Magnetization curves of an Ising model on the fcc lattice of corners and face centres, with J₁, J₁′ and J₂

The infinite fcc lattice of corners and face centres consists of the integer points (x, y, z) with no odd coordinate (type A) or two (type B), with metric R² = x² + y² + z². Each site has a spin σ = ±1, and H = Σ J σᵢσⱼ, counting each pair once, with couplings labelled by symmetry class.

class | R² | example | pairs per site
1 | 2 | (0,0,0) to (1,1,0), A–B | 3
1′ | 2 | (1,1,0) to (1,0,1), B–B | 3
2 | 4 | (−1,1,0) to (1,1,0), B–B, ends share 2 class-1 neighbours | 3/2

Bound the least energy per site E₀ at each magnetization M from 0 to 1, for (J₁, J₁′, J₂) = (10, 8, 5), (2, 2, 1) and (6, 3, 5).

With spatial averages M = ⟨σ⟩ and C = ⟨σᵢσⱼ⟩, the energy per site is E = 3J₁C₁ + 3J₁′C₁′ + (3/2)J₂C₂. An inequality that holds in every state of a small cluster can be averaged over all the cluster's symmetry images. That makes it a linear constraint on these moments in any configuration, periodic or not. Below, a, b, c, … are the values on a cluster's sites, in order, and brackets give the classes of their pairs. Coexisting domains of two structures attain the chord between their points (M, E). Kanamori's method proves a chord to be E₀ by writing E minus the chord as a sum of nonnegative terms. Overall M = (M_A + 3M_B)/4.

For (10, 8, 5), E = 30C₁ + 24C₁′ + (15/2)C₂. A search of periodic cells suggests these structures, with moments (M_A, M_B, C₁, C₁′, C₂):
I: σ = −1 only at (1,1,0), (0,1,1), (1,1,2), (1,0,3), with periods (2,0,0), (0,2,0), (0,0,4) (8-site cell); (1, −1/3, −1/3, −1/3, 1/3); M = 0, E = −31/2
II: σ = −1 only at (0,0,0), (2,0,0), (0,2,0), (2,2,0), (3,3,0), (0,1,1), (2,1,1), (0,0,2), (2,0,2), (0,2,2), (2,2,2), (3,3,2), (1,0,3), (1,2,3), with periods (4,0,0), (0,4,0), (0,0,4) (32-site cell); (−1, 1/2, −1/2, 0, 0); M = 1/8, E = −15
III: σ = −1 only at (1,0,−1), (1,1,0), (0,1,1), (0,3,1), (1,3,2), (1,0,3), with periods (2,2,0), (2,−2,0), (2,0,4) (16-site cell); (1, 0, 0, −1/3, −1/3); M = 1/4, E = −21/2
IV: σ = −1 on type A and σ = +1 on type B; (−1, 1, −1, 1, 1); M = 1/2, E = 3/2
V: σ = −1 only at (3,3,0), (0,1,1), (2,1,1), (3,3,2), (1,0,3), (1,2,3), with periods (4,0,0), (0,4,0), (0,0,4) (32-site cell); (1, 1/2, 1/2, 0, 0); M = 5/8, E = 15
VI: σ = +1 everywhere; (1, 1, 1, 1, 1); M = 1, E = 123/2

On the equilateral triangle a (0,0,0), b (1,1,0), c (1,0,1) [types ABB; ab, ac in class 1; bc in 1′], ⟨(a+b+c)²⟩ = 3 + 4C₁ + 2C₁′ ≥ 1, as the sum is odd, so L₁ = 1 + 2C₁ + C₁′ ≥ 0.
On the regular tetrahedron a (0,0,0), b (1,1,0), c (1,0,1), d (0,1,1) [types ABBB; ab, ac, ad in 1; bc, bd, cd in 1′], ⟨(a+b+c+d−1)²⟩ = 5 − 2M_A − 6M_B + 6C₁ + 6C₁′ ≥ 1, so L₂ = 2 − M_A − 3M_B + 3C₁ + 3C₁′ ≥ 0.
On a (1,0,−1), b (1,−1,0), c (0,0,0), d (1,1,0), e (1,0,1) [types BBABB; ac, bc, cd, ce in 1; ab, ad, be, de in 1′; ae, bd in 2], ⟨(a+b+c+d+e)²⟩ = 5 + 8C₁ + 8C₁′ + 4C₂ ≥ 1, so L₃ = 1 + 2C₁ + 2C₁′ + C₂ ≥ 0.
Chord I–II is exact, as E − (4M − 31/2) = 6L₁ + L₂ + (15/2)L₃ ≥ 0.
On the tetrahedron a (1,−1,0), b (0,0,0), c (1,1,0), d (1,0,1) [types BABB; ab, bc, bd in 1; ad, cd in 1′; ac in 2], ⟨(a+b+c+d−1)²⟩ = 5 − 2M_A − 6M_B + 6C₁ + 4C₁′ + 2C₂ ≥ 1, so L₄ = 2 − M_A − 3M_B + 3C₁ + 2C₁′ + C₂ ≥ 0.
Chord II–III is exact, as E − (36M − 39/2) = 3L₂ + (3/2)L₃ + 6L₄ ≥ 0.
On (0,0,0), (1,1,0) [types AB; in class 1], L₅ = ⟨(1−a)(1−b)⟩ = 1 − M_A − M_B + C₁ ≥ 0.
On the sites of L₃, ⟨(a+b+c+d+e−2)²⟩ = 9 − 4M_A − 16M_B + 8C₁ + 8C₁′ + 4C₂ ≥ 1, so L₆ = 2 − M_A − 4M_B + 2C₁ + 2C₁′ + C₂ ≥ 0.
Chord III–IV is exact, as E − (48M − 45/2) = 3L₂ + (9/2)L₄ + (3/2)L₅ + 3L₆ ≥ 0.
On (−1,1,0), (1,1,0) [types BB; in class 2], L₇ = ⟨(1−a)(1−b)⟩ = 1 − 2M_B + C₂ ≥ 0.
On (1,1,0), (1,0,1) [types BB; in class 1′], L₈ = ⟨(1−a)(1−b)⟩ = 1 − 2M_B + C₁′ ≥ 0.
Chord IV–V is exact, as E − (108M − 105/2) = 24L₅ + 3L₆ + (9/2)L₇ + 18L₈ ≥ 0.
Chord V–VI is exact, as E − (124M − 125/2) = 30L₅ + (15/2)L₇ + 24L₈ + (1 − M_A) ≥ 0.

So in a field, with energy E − hM, M = 0 for 0 < h < 4, M = 1/8 for 4 < h < 36, M = 1/4 for 36 < h < 48, M = 1/2 for 48 < h < 108, M = 5/8 for 108 < h < 124 and M = 1 for h > 124. A linear program at fixed M also bounds E₀, starting from the range that the one-site moments leave each term alone (Fréchet's inequalities). The table gives its bound at the M of I, II, III, IV and V as larger clusters are admitted, and the worst gap there, relative to the 2043/128 by which II beats a random arrangement with the same M, which has E = 123/128.

M | 0 | 1/8 | 1/4 | 1/2 | 5/8 | gap
each term alone (Fréchet) | −123/2 | −93/2 | −63/2 | −1/2 | 15 | 288%
plus L on ≤ 3 sites | −63/2 | −63/2 | −63/2 | −1/2 | 15 | 132%
plus L on ≤ 4 sites | −43/2 | −33/2 | −67/6 | −1/2 | 15 | 38%
plus L on ≤ 5 sites | −31/2 | −15 | −21/2 | 3/2 | 15 | 0

For (2, 2, 1), E = 6C₁ + 6C₁′ + (3/2)C₂. The candidates are:
I: M = 0, E = −7/2
III: M = 1/4, E = −5/2
VII: σ = −1 only where 2x + z ≡ 1 mod 4 (8-site cell); (1, 1/3, 1/3, −1/3, 1/3); M = 1/2, E = 1/2
V: M = 5/8, E = 3
VI: M = 1, E = 27/2

Chord I–III is exact, as E − (4M − 7/2) = L₂ + (3/2)L₃ ≥ 0.
Chord III–VII is exact, as E − (12M − 11/2) = L₂ + (3/2)L₆ + (1/2)(1 − M_A) ≥ 0.
Chord VII–V is exact, as E − (20M − 19/2) = 3L₅ + (3/2)L₆ + 3L₈ + (1/2)(1 − M_A) ≥ 0.
Chord V–VI is exact, as E − (28M − 29/2) = 6L₅ + (3/2)L₇ + 6L₈ + (1 − M_A) ≥ 0.
So M = 0 for 0 < h < 4, M = 1/4 for 4 < h < 12, M = 1/2 for 12 < h < 20, M = 5/8 for 20 < h < 28 and M = 1 for h > 28. At M = 0 the linear program's bound, with Fréchet's inequalities always kept, drops from −7/2 to −9/2 without L₂ and −31/6 without L₃. No other single L matters there.

For (6, 3, 5), E = 18C₁ + 9C₁′ + (15/2)C₂. The candidates are:
VIII: σ = +1 only at (0,0,0), (2,0,0), (0,2,0), (2,2,0), (3,3,0), (0,1,1), (2,1,1), (0,0,2), (2,0,2), (0,2,2), (2,2,2), (3,3,2), (1,0,3), (1,2,3), with periods (4,0,0), (0,4,0), (0,0,4) (32-site cell); (1, −1/2, −1/2, 0, 0); M = −1/8, E = −9
II: M = 1/8, E = −9
IX: σ = −1 only at (1,1,0), (0,1,1), (1,0,3), with periods (2,2,0), (2,0,2), (0,2,2) (8-site cell); (1, 0, 0, 0, −1); M = 1/4, E = −15/2
IV: M = 1/2, E = −3/2
VI: M = 1, E = 69/2

On (0,0,0), (−1,1,0), (1,1,0) [types ABB; ab, ac in 1; bc in 2], (a+b+c)² ≥ 1 gives L₉ = 1 + 2C₁ + C₂ ≥ 0.
Chord VIII–II is exact, as E + 9 = (3/2)L₁ + (15/4)L₃ + (15/4)L₉ ≥ 0.
Chord II–IX is exact, as E − (12M − 21/2) = (3/2)L₃ + 3L₄ + 3L₉ ≥ 0.
Chord IX–IV is exact, as E − (24M − 27/2) = (9/2)L₄ + (3/2)L₅ + (3/2)L₇ + (3/2)L₉ ≥ 0.
Chord IV–VI is exact, as E − (72M − 75/2) = 18L₅ + (15/2)L₇ + 9L₈ + 3(1 − M_B) ≥ 0.
So M = 1/8 for 0 < h < 12, M = 1/4 for 12 < h < 24, M = 1/2 for 24 < h < 72 and M = 1 for h > 72.

The searches whose results were kept took 0.05 s, with candidate clusters and inequalities already listed.